Adding strictly correlated electrons to 8 sites of a honeycomb lattice

A finite lattice model has any number of electrons, at most one per site. Along two unit vectors at 60°, the sites are A (1,0), B (3,0), C (1,1), D (2,1), E (0,2), F (2,2), G (3,2), H (1,3):

  A   B
   C D
  E   F G
     H

The Coulomb pair energy 60/r is rounded to w = 60, 35, 30, 23, 20, 17 at squared distances r² = 1, 3, 4, 7, 9, 12. For 0 ≤ x ≤ 0.9 the mean occupations are ρ = A 0.6, B x, C 0.4, D 0.4, E 0.2, F 0.7, G x, H 0.1 + x. A plan is a mixture of configurations (lists of occupied sites) with these means, and V(x) is the least mean repulsion of any plan.

The pair energies are
   B  C  D  E  F  G  H
A 30 60 35 35 23 17 20
B    35 60 23 35 30 23
C       60 60 35 23 30
D          35 60 35 35
E             30 20 35
F                60 60
G                   35

Lower bounds. For a potential u on the sites, let c be the least of repulsion minus summed u over the 256 configurations. Averaging over a plan gives V(x) ≥ c + Σ u_i ρ_i(x), a line of slope u_B + u_G + u_H. Each u below is optimal at the stated x, and a configuration that attains c is in brackets.
1. At x = 0, u = (70, 70, 87, 100, 70, 83, 52, 55) has c = 88 − 223 = −135 (ABF) and Σuρ = 194.4 + 177x, so V ≥ 59.4 + 177x.
2. At x = 0.9, u = (132, 161, 165, 208, 143, 221, 162, 173) has c = 320 − 836 = −516 (ABDGH) and Σuρ = 429 + 496x, so V ≥ −87 + 496x.
3. Lines 1 and 2 cross at x ≈ 0.46, where u = (91, 103, 118, 143, 98, 166, 112, 113) has c = 176 − 458 = −282 (ABEF) and Σuρ = 306.1 + 328x, so V ≥ 24.1 + 328x.
4. Lines 1 and 3 cross at x ≈ 0.23, where u = (76, 76, 98, 111, 81, 124, 87, 96) has c = 118 − 311 = −193 (ADF) and Σuρ = 241.8 + 259x, so V ≥ 48.8 + 259x.
5. Lines 2 and 3 cross at x ≈ 0.66, where u = (110, 143, 143, 190, 120, 203, 148, 150) has c = 320 − 741 = −421 (ABDGH) and Σuρ = 380.3 + 441x, so V ≥ −40.7 + 441x.
6. Lines 1 and 4 cross at x ≈ 0.13, where u = (70, 70, 87, 100, 70, 112, 81, 84) has c = 88 − 252 = −164 (ABF) and Σuρ = 217.6 + 235x, so V ≥ 53.6 + 235x.
7. Lines 3 and 4 cross at x ≈ 0.36, where u = (88, 88, 110, 123, 93, 146, 97, 108) has c = 176 − 415 = −239 (ABEF) and Σuρ = 277.6 + 293x, so V ≥ 38.6 + 293x.
8. Lines 3 and 5 cross at x ≈ 0.57, where u = (105, 118, 132, 157, 112, 180, 127, 127) has c = 303 − 642 = −339 (ABEFG) and Σuρ = 339.7 + 372x, so V ≥ 0.7 + 372x.
9. Lines 2 and 5 cross at x ≈ 0.84, where u = (118, 147, 151, 194, 129, 207, 148, 159) has c = 320 − 766 = −446 (ABDGH) and Σuρ = 395.4 + 454x, so V ≥ −50.6 + 454x.
10. Lines 3 and 7 cross at x ≈ 0.41, where u = (91, 93, 118, 133, 98, 156, 102, 113) has c = 176 − 438 = −262 (ABEF) and Σuρ = 295.1 + 308x, so V ≥ 33.1 + 308x.
11. Lines 3 and 8 cross at x ≈ 0.53, where u = (91, 104, 118, 143, 98, 166, 113, 113) has c = 176 − 459 = −283 (ABEF) and Σuρ = 306.1 + 330x, so V ≥ 23.1 + 330x.
12. Lines 5 and 9 cross at x ≈ 0.76, where u = (114, 143, 147, 190, 125, 203, 148, 155) has c = 320 − 750 = −430 (ABDGH) and Σuρ = 385.8 + 446x, so V ≥ −44.2 + 446x.

Upper bounds. At both ends, and wherever the highest line changes, a plan attains it:
x = 0: 0.4 CF + 0.2 AD + 0.2 AEF + 0.1 ADF + 0.1 ADH costs 0.4·35 + 0.2·35 + 0.2·88 + 0.1·118 + 0.1·90 = 59.4.
Lines 1 and 6, x = 5.8/58 = 0.1: 0.3 CF + 0.2 ADH + 0.2 AEF + 0.1 ADF + 0.1 ADG + 0.1 BCF costs 0.3·35 + 0.2·90 + 0.2·88 + 0.1·118 + 0.1·87 + 0.1·105 = 77.1.
Lines 6 and 4, x = 4.8/24 = 0.2: 0.3 ADF + 0.2 AEF + 0.2 BCF + 0.2 CGH + 0.1 ADH costs 0.3·118 + 0.2·88 + 0.2·105 + 0.2·88 + 0.1·90 = 100.6.
Lines 4 and 7, x = 10.2/34 = 0.3: 0.3 ADGH + 0.3 BCF + 0.2 AEF + 0.1 ADF + 0.1 CFH costs 0.3·177 + 0.3·105 + 0.2·88 + 0.1·118 + 0.1·125 = 126.5.
Lines 7 and 10, x = 5.5/15 = 11/30: 0.3 ADGH + 7/30 BCF + 1/6 CFH + 2/15 ABEF + 0.1 ADF + 1/15 AEFG costs 0.3·177 + (7/30)·105 + (1/6)·125 + (2/15)·176 + 0.1·118 + (1/15)·185 = 4381/30.
Lines 10 and 3, x = 9/20 = 0.45: 0.3 ADGH + 0.25 BCFH + 0.15 AEFG + 0.15 BCF + 0.1 ADF + 0.05 ABEF costs 0.3·177 + 0.25·218 + 0.15·185 + 0.15·105 + 0.1·118 + 0.05·176 = 171.7.
Lines 3 and 11, x = 1/2 = 0.5: 0.3 ADGH + 0.3 BCFH + 0.1 ABEF + 0.1 ADFG + 0.1 AEFG + 0.1 BCF costs 0.3·177 + 0.3·218 + 0.1·176 + 0.1·230 + 0.1·185 + 0.1·105 = 188.1.
Lines 11 and 8, x = 22.4/42 = 8/15: 1/3 BCFH + 0.3 ADGH + 2/15 ABEF + 0.1 ADFG + 1/15 AEFG + 1/15 BCFG costs (1/3)·218 + 0.3·177 + (2/15)·176 + 0.1·230 + (1/15)·185 + (1/15)·218 = 199.1.
Lines 8 and 5, x = 41.4/69 = 0.6: 0.4 BCFH + 0.3 ADGH + 0.2 ABEFG + 0.1 ADFG costs 0.4·218 + 0.3·177 + 0.2·303 + 0.1·230 = 223.9.
Lines 5 and 12, x = 3.5/5 = 0.7: 0.3 BCFH + 0.2 ABEFG + 0.2 ADGH + 0.1 ABDGH + 0.1 ADFGH + 0.1 BCFGH costs 0.3·218 + 0.2·303 + 0.2·177 + 0.1·320 + 0.1·380 + 0.1·366 = 268.
Lines 12 and 9, x = 6.4/8 = 0.8: 0.2 ABDGH + 0.2 BCFGH + 0.2 BCFH + 0.1 ABEFG + 0.1 ABFGH + 0.1 ADEGH + 0.1 ADFGH costs 0.2·320 + 0.2·366 + 0.2·218 + 0.1·303 + 0.1·333 + 0.1·302 + 0.1·380 = 312.6.
Lines 9 and 2, x = 36.4/42 = 13/15: 0.4 BCFGH + 4/15 ABDGH + 2/15 ABEFH + 0.1 ADFGH + 1/30 ABEFG + 1/30 ABFGH + 1/30 ADEGH costs 0.4·366 + (4/15)·320 + (2/15)·314 + 0.1·380 + (1/30)·303 + (1/30)·333 + (1/30)·302 = 5143/15.
x = 0.9: 0.4 BCFGH + 0.3 ABDGH + 0.1 ABEFGH + 0.1 ABEFH + 0.1 ADFGH costs 0.4·366 + 0.3·320 + 0.1·476 + 0.1·314 + 0.1·380 = 359.4.
Mixing neighbouring plans attains it in between, so V is exact throughout. Its greatest sag below its end-to-end chord is 38.08, and relative to that the largest gap was 89% with 2 lines, 26% with 3 or 4, 5.2% with 5 or 6, 4.8% with 7, 2.7% with 8, 1.9% with 9 and 0.81% with 10 or 11.

At a kink two potentials are optimal, so their difference stops a combination of counts n from fluctuating:
x | slope | in every optimal plan
0.1 | 177 → 235 | n(FGH) = 1
0.2 | 235 → 259 | 12n(FH) + 11n(CDE) + 6n(ABG) = 29, and also n(FH) = 1
0.3 | 259 → 293 | 11n(F) + 6n(ABCDEH) + 5n(G) = 23, and also n(FG) = 1
11/30 | 293 → 308 | 10n(DF) + 8n(C) + 5n(BEGH) + 3n(A) = 23
0.45 | 308 → 328 | n(BDFG) = 2
0.5 | 328 → 330 | n(BG) = 1
8/15 | 330 → 372 | n(ABCDEFGH) = 4
0.6 | 372 → 441 | 33n(D) + 25n(B) + 23n(FH) + 21n(G) + 11n(C) + 8n(E) + 5n(A) = 82, and also n(BD) = 1
0.7 | 441 → 446 | 5n(EH) + 4n(AC) = 9
0.8 | 446 → 454 | n(ABCDEFH) = 4
13/15 | 454 → 496 | n(ABCDEFGH) = 5
For any bias b between 372 and 441, V(x) − bx is least at x = 0.6. Of the slope's overall rise of 319, the kinks where the total number is sharp carry 24 at x = 0.2 (three electrons), 42 at x = 8/15 (four electrons) and 42 at x = 13/15 (five electrons).